Young-diagram inequalities for the SU(4) ladder with columnar dimerization

For each n ∈ ℤ, the sites aₙ, bₙ, cₙ and dₙ have four states (colours), P swaps two sites, and

H = Σₙ [4 [P(aₙ, cₙ) + P(bₙ, dₙ)] − 3 [P(cₙ, aₙ₊₁) + P(dₙ, bₙ₊₁)] + 2 [P(aₙ, bₙ) + P(cₙ, dₙ)]].

Bound the ground-state energy per cell, e, in exact rationals.

Bounds and percentage ranges are rounded outwards (lower ends down, upper ends up). The gap and percentages come from the printed bounds.

Averaged over n, let x = ⟨P(aₙ, cₙ) + P(bₙ, dₙ)⟩/2, y = ⟨P(cₙ, aₙ₊₁) + P(dₙ, bₙ₊₁)⟩/2 and z = ⟨P(aₙ, bₙ) + P(cₙ, dₙ)⟩/2, so that e = 8x − 6y + 4z. A block here is two groups of sites, with one coupling inside each and one between them. The sum P(A) of all swaps in a group equals Σ(column − row) over the boxes of its Young diagram, which has at most four rows and is written by row lengths. The swaps across are P(A; B) = P(A ∪ B) − P(A) − P(B), and α⊗β → γ gives the diagrams of A, B and A ∪ B. A block's lowest level, averaged over its images under the lattice's symmetries, is a linear inequality on the means, and a linear program combines these.

Single bonds give x ≥ −1, y ≤ 1 and z ≥ −1, so e ≥ −8 − 6 − 4 = −18. Such blocks of three, four, five or six gain nothing in x, y and z alone.

All two-group blocks of up to six among seven consecutive sites (ordered a₁, b₁, c₁, d₁, a₂, …), with 11 unknowns, stay at −18.

From above, take products of antisymmetrized blocks. A swap is −1 inside one, and between blocks its mean is the chance of equal colours. Periods of 1, 2 and 3 cells were searched.
- Single sites, repeated every two cells: give colour 1 to a₁, d₁, b₂, c₂ and colour 2 to b₁, c₁, a₂, d₂. Then x = 0, y = 1 and z = 0, so e ≤ −6.
- Pairs, repeated every cell: antisymmetrize a₁c₁ in colours {1, 2} and b₁d₁ in colours {3, 4}. Then x = −1, y = 1/2 and z = 0, so e ≤ −11.
- Up to four sites, repeated every cell: antisymmetrize a₁b₁c₁d₁ in a singlet. Then x = −1, y = 1/4 and z = −1, so e ≤ −27/2 = −13.5.

Numerically, weighted clusters of 8 sites certify e ≥ −15.027 (0.7 s for the best cluster tried), and a matrix-product state of bond dimension 32 certifies e ≤ −14.561 (9 s). The gap between the rational bounds −18 and −27/2 is 4.50, about 28% of the best upper bound's depth below the infinite-temperature energy of 1.5. By the numerical bounds, the rational lower bound's own error is 66 to 77% of that gap.

The matrix-product state has x = −0.9374, y = 0.5693 and z = −0.9116 (uncertified). Its excess over −18 is the sum of each inequality's slack times its multiplier:

inequality | slack | multiplier | product
x ≥ −1 | 0.0626 | 8 | 0.5008
y ≤ 1 | 0.4307 | 6 | 2.5842
z ≥ −1 | 0.0884 | 4 | 0.3536

These products, from the rounded means, add up to 3.4386.